Local-energy lower bounds in the Pᵉ sector of charges −2, −1, +4 with masses 6, 1, 6

Particles 1, 2 and 3 have charges −2, −1, +4 and masses 6, 1, 6, and move in continuous space. With ħ = 1,
H = p₁²/12 + p₂²/2 + p₃²/12 − 8/r₁ − 4/r₂ + 2/r₁₂,
where r₁ and r₂ are measured from particle 3 and p₃ = −p₁ − p₂.
The Pᵉ sector has L = 1 and even parity. It has no s orbitals, so its continuum starts at E∞ = −24, the 2p energy of the pair (1, 3), whose reduced mass is 3. Bound the bottom E₁ of its spectrum from below without knowing any higher level, with gaps relative to the binding energy B = E∞ − E₁.

Bounds and the final range are rounded outwards (lower ends down, upper ends up). Gaps come from the printed numbers.

Barta's inequality. Every function of the sector with L_z = 1 is A times a function of r₁, r₂, r₁₂, with wⱼ = xⱼ + iyⱼ and A = w₁z₂ − z₁w₂. Take φ = N exp(−S) with N = A, which needn't be normalizable. Writing ψ = φf gives ⟨H⟩ = ∫ |φ|² Σᵢ|∇ᵢf|²/(2mᵢ) + ⟨Hφ/φ⟩, so E₁ is at least the infimum of the local energy Hφ/φ = V + Σᵢ(ΔᵢS − |∇ᵢS|² + 2∇ᵢS·∇ᵢN/N)/(2mᵢ), as the kinetic energy annihilates N. The poles of the potential V cancel if S's slope in each distance is exactly that pair's reduced mass times its attraction, divided by 1 plus the order of N's zero where that pair meets, here 3 × 8/2, (6/7) × 4/2 and −(6/7) × 2/2. That gives S₀ = 12r₁ + (12/7)r₂ − (6/7)r₁₂ and, with θᵢ the angle at particle i,
Hφ/φ = −183/7 + (12/7) cos θ₁ + (72/49) cos θ₂ − (24/7) cos θ₃.
This is least on a straight line, since a stationary triangle would need all three cosines' coefficients to share a strict sign. With particle 1, 2 or 3 in the middle it is −1461/49, −1437/49 or −957/49, so E₁ ≥ −1461/49. Dropping the repulsion and p₃² gives −50, which is worse. From above, 111 Hylleraas terms give E₁ ≤ −24.461408, which sets the scale B ≈ 0.4614.

Cubic corrections. Take S = S₀ + P/(ℓ² + r₁² + r₂²) with ℓ = 0.2, where the cubic P leaves those slopes unchanged wherever two particles meet. Hφ/φ is concave in P, so the best P solves a convex problem. Its terms were dropped one at a time, always the one least missed on a sample of triangles. The table admits them in the reverse order, and gives the best bound so far:
term added | E₁ ≥ | gap/B
r₂(r₁² − r₁₂²) | −1461/49 | 12
r₂² | −29.7 | 11
r₁³ | −27.45 | 6.5
r₁² | −25.63 | 2.5
r₂³ | −25.191 | 1.6
[r₁r₂(r₁ + r₂ − r₁₂) + r₁₂(r₁² + r₂²)/2] | −25.016 | 1.2
r₁₂³ | −24.685 | 0.48
r₁(r₂² − r₁₂²) | −24.589 | 0.28
r₁₂² | −24.574 | 0.24
r₁₂(r₁² − r₂²) | −24.574 | 0.24
With all the terms, ℓ = 0.4 gives −24.571, ℓ = 1 gives −24.873 and ℓ = 4 gives −26.52.

Certificates. Clearing denominators turns Hφ/φ − E into a polynomial of degree 11, and its Bernstein coefficients are checked to be nonnegative on boxes of size and shape that cover all triangles, however large. With P's coefficients rounded, which can cost a little,
P = 0.141r₂² − 1.54r₁³ − 0.989r₂(r₁² − r₁₂²) proves E₁ ≥ −27.45;
P = 4.42r₁² + 2.75r₂² − 4.44r₁³ − 0.858r₂(r₁² − r₁₂²) proves E₁ ≥ −25.63;
P = 1.52r₁² + 0.952r₂² − 2.22r₁³ − 0.717r₂³ − 0.26r₁₂³ − 0.973r₂(r₁² − r₁₂²) + 0.408[r₁r₂(r₁ + r₂ − r₁₂) + r₁₂(r₁² + r₂²)/2] proves E₁ ≥ −24.696. On a few triangles, the local energy of S₀ compares as follows with that for the last P, whose three parts use the unrounded slopes:
r₁, r₂, r₁₂ | Hφ/φ for S₀ | S's three slopes | V | terms linear in S | quadratic term | Hφ/φ
0.07, 0.14, 0.14 | −25.29 | 13.8, 3.91, −0.487 | −128.57 | 187.50 | −41.18 | 17.75
0.07, 0.14, 0.21 | −19.53 | 13.7, 4.19, −0.488 | −133.33 | 196.62 | −29.06 | 34.23
0.07, 0.35, 0.42 | −19.53 | 12.2, 1.97, 0.125 | −120.95 | 126.69 | −23.62 | −17.88
0.14, 0.07, 0.07 | −29.33 | 14.6, 2.67, −0.753 | −85.71 | 132.71 | −46.63 | 0.37
0.14, 0.7, 0.7 | −24.87 | 11.9, 0.939, 0.299 | −60.00 | 60.03 | −24.67 | −24.64
0.21, 0.28, 0.35 | −23.94 | 11.8, 2.19, −0.265 | −46.67 | 50.37 | −25.32 | −21.62
0.35, 0.14, 0.28 | −27.24 | 10.9, 2.16, −0.725 | −44.2857 | 48.8682 | −24.8269 | −20.2444
0.42, 0.56, 0.7 | −23.94 | 10.5, 1.79, −0.131 | −23.333 | 21.869 | −19.915 | −21.379

What holds the cubic bound down at ℓ = 0.2. The dual optimum (uncertified) is a distribution over the triangles where Hφ/φ is least. Each row merges nearby triangles and shows the heaviest:
weight | r₁, r₂, r₁₂
48% | infinitely large, as ≈ 0 : 1.00 : 1.00 (flat)
36% | 0.200, 0.760, 0.821
9% | 0.20, 2.90, 2.70 (flat)
4% | infinitely large, as 1.00 : 0.96 : 0.04 (flat)
3% | 0.192, 0.652, 0.460 (flat)
< 1% | all others

Higher degrees. Take S = S₀ + P/(ℓ² + r₁² + r₂²)ⁿ, with P of degree 2n + 1 and ℓ from a coarse scan:
n | coefficients | ℓ | E₁ ≥ | gap/B | seconds
1 | 10 | 0.4 | −24.571 | 0.24 | 1
2 | 40 | 0.3 | −24.46393 | 0.0055 | 20
3 | 98 | 0.4 | −24.461811 | 8.7e-4 | 100
So −24.461811 ≤ E₁ ≤ −24.461408. The binding energy lies between 0.461408 and 0.461811.